Barta and Temple with polynomials for a linear-plus-quadratic potential in a ball

(a) A particle in the unit ball, with ψ = 0 on the boundary, has H = −∇² + V with V = −2r − 12r² (ħ²/2m = 1). E₀ is its lowest energy. Enclose E₀.
(b) As in (a), with V = −8r − 12r².
(c) As in (a), with V = −12r − 12r².

Bounds are rounded outwards (lower ones down, upper ones up), the second level without V is rounded down, and energy variances are rounded up. Gaps and percentages come from the rounded numbers as printed.

(a) The ground state has no node, so work among radial states. Here ∇²ψ = ψ″ + 2ψ′/r, with weight r².

If ψ > 0 inside, Barta's inequality gives E₀ ≥ inf U, where U = Hψ/ψ.

For ψ = (1 − r)(1 + r) = 1 − r², Hψ = 6 − 2r − 12r² + 2r³ + 12r⁴, and
  (1 − r)(1 + r)(U − 23/6) = 13/6 − 2r − 49r²/6 + 2r³ + 12r⁴ = (r − 7/12)²(248/39 + 16r + 12r²) + (3/52)(r − 2/9)² ≥ 0
so E₀ ≥ 23/6 > 3.833.

Without V the second level of this sector is 4π² > 39. As
  V + 14 = 14 − 2r − 12r² = (1 − r)(14 + 12r) ≥ 0
H's second level is E₁ ≥ 39 − 14 = 25 = ρ. If E₁ ≥ ρ, then (H − E₀)(H − ρ) ≥ 0, so a state of mean energy η < ρ and variance σ² gives Temple's bounds η − σ²/(ρ − η) ≤ E₀ ≤ η.

For ψ = 1 + r/2 − 5r²/2 + r³, (H − 5)ψ = −1/r + 10 − 33r/2 − r²/2 − 6r³ + 28r⁴ − 12r⁵. Averaging over the normalized measure, ⟨rⁿ⟩ = 3/(n + 3). Then
  ‖ψ‖² = ⟨1 + r − 19r²/4 − r³/2 + 29r⁴/4 − 5r⁵ + r⁶⟩ = 1 + 3/4 − 57/20 − 1/4 + 87/28 − 15/8 + 1/3 = 181/840
  (ψ, (H − 5)ψ) = ⟨−1/r + 19/2 − 9r − 139r²/4 + 45r³ + 39r⁴/4 + 33r⁵/2 − 82r⁶ + 58r⁷ − 12r⁸⟩ = −3/2 + 19/2 − 27/4 − 417/20 + 45/2 + 117/28 + 99/16 − 82/3 + 87/5 − 36/11 = 1109/18480
  ‖(H − 5)ψ‖² = ⟨1/r² − 20/r + 133 − 329r + 1097r²/4 − 319r³/2 + 3129r⁴/4 − 1158r⁵ + 404r⁶ − 324r⁷ + 928r⁸ − 672r⁹ + 144r¹⁰⟩ = 3 − 30 + 133 − 987/4 + 3291/20 − 319/4 + 1341/4 − 1737/4 + 404/3 − 486/5 + 2784/11 − 168 + 432/13 = 7193/8580
so η = 5 + (1109/18480)/(181/840) = 21019/3982 and σ² = (7193/8580)/(181/840) − (1109/3982)² < 3.82. Thus E₀ ≥ 21019/3982 − 3.82/(25 − 21019/3982) > 5.084.

So 5.084 ≤ E₀ ≤ 5.279, a gap of 1.9% of the kinetic energy (10.1). Numerically (uncertified) E₀ ≈ 5.2544. On the same scale the lower bounds 3.833 and 5.084 miss it by 14% and 1.7%, and the upper by 0.24%.

(b) For ψ = (1 − r)(1 + r) = 1 − r², Hψ = 6 − 8r − 12r² + 8r³ + 12r⁴, and
  (1 − r)(1 + r)U = 6 − 8r − 12r² + 8r³ + 12r⁴ = (r − 2/3)²(12 + 24r + 12r²) + (8/3)(r − 1/2)² ≥ 0
so E₀ ≥ 0.

As
  V + 20 = 20 − 8r − 12r² = (1 − r)(20 + 12r) ≥ 0
H's second level is E₁ ≥ 39 − 20 = 19 = ρ.

For ψ = 1 + r − 3r² + r³, (H − 2)ψ = −2/r + 16 − 22r − 14r² + 10r³ + 28r⁴ − 12r⁵. Averaging over the normalized measure, ⟨rⁿ⟩ = 3/(n + 3). Then
  ‖ψ‖² = ⟨1 + 2r − 5r² − 4r³ + 11r⁴ − 6r⁵ + r⁶⟩ = 1 + 3/2 − 3 − 2 + 33/7 − 9/4 + 1/3 = 25/84
  (ψ, (H − 2)ψ) = ⟨−2/r + 14 − 86r² + 78r³ + 58r⁴ − 28r⁵ − 86r⁶ + 64r⁷ − 12r⁸⟩ = −3 + 14 − 258/5 + 39 + 174/7 − 21/2 − 86/3 + 96/5 − 36/11 = 41/2310
  ‖(H − 2)ψ‖² = ⟨4/r² − 64/r + 344 − 648r − 4r² + 824r³ + 700r⁴ − 1896r⁵ − 156r⁶ + 896r⁷ + 544r⁸ − 672r⁹ + 144r¹⁰⟩ = 12 − 96 + 344 − 486 − 12/5 + 412 + 300 − 711 − 52 + 1344/5 + 1632/11 − 168 + 432/13 = 2141/715
so η = 2 + (41/2310)/(25/84) = 2832/1375 and σ² = (2141/715)/(25/84) − (82/1375)² < 10.1. Thus E₀ ≥ 2832/1375 − 10.1/(19 − 2832/1375) > 1.46.

So 1.46 ≤ E₀ ≤ 2.06, a gap of 5.8% of the kinetic energy (10.3). Numerically (uncertified) E₀ ≈ 2.027. On the same scale the lower bounds 0.00 and 1.46 miss it by 20% and 5.5%, and the upper by 0.32%.

(c) For ψ = (1 − r)(1 + r) = 1 − r², Hψ = 6 − 12r − 12r² + 12r³ + 12r⁴, and
  (1 − r)(1 + r)(U + 13/5) = 43/5 − 12r − 73r²/5 + 12r³ + 12r⁴ = 12(r² + r/2 − 4/5)² + (8/5)(r − 3/4)² + 1/50 ≥ 0
so E₀ ≥ −13/5 = −2.6.

As
  V + 24 = 24 − 12r − 12r² = (1 − r)(24 + 12r) ≥ 0
H's second level is E₁ ≥ 39 − 24 = 15 = ρ.

For ψ = 1 + r − 3r² + r³, Hψ = −2/r + 18 − 24r − 24r² + 24r³ + 24r⁴ − 12r⁵. Averaging over the normalized measure, ⟨rⁿ⟩ = 3/(n + 3). Then
  ‖ψ‖² = ⟨1 + 2r − 5r² − 4r³ + 11r⁴ − 6r⁵ + r⁶⟩ = 1 + 3/2 − 3 − 2 + 33/7 − 9/4 + 1/3 = 25/84
  (ψ, Hψ) = ⟨−2/r + 16 − 104r² + 90r³ + 96r⁴ − 84r⁵ − 60r⁶ + 60r⁷ − 12r⁸⟩ = −3 + 16 − 312/5 + 45 + 288/7 − 63/2 − 20 + 18 − 36/11 = −23/770
  ‖Hψ‖² = ⟨4/r² − 72/r + 420 − 768r − 384r² + 1920r³ + 336r⁴ − 2736r⁵ + 1728r⁷ − 576r⁹ + 144r¹⁰⟩ = 12 − 108 + 420 − 576 − 1152/5 + 960 + 144 − 1026 + 2592/5 − 144 + 432/13 = 42/13
so η = (−23/770)/(25/84) = −138/1375 and σ² = (42/13)/(25/84) − (138/1375)² < 10.9. Thus E₀ ≥ −138/1375 − 10.9/(15 + 138/1375) > −0.83.

So −0.83 ≤ E₀ ≤ −0.10, a gap of 7.0% of the kinetic energy (10.5). Numerically (uncertified) E₀ ≈ −0.168. On the same scale the lower bounds −2.60 and −0.83 miss it by 23% and 6.3%, and the upper by 0.65%.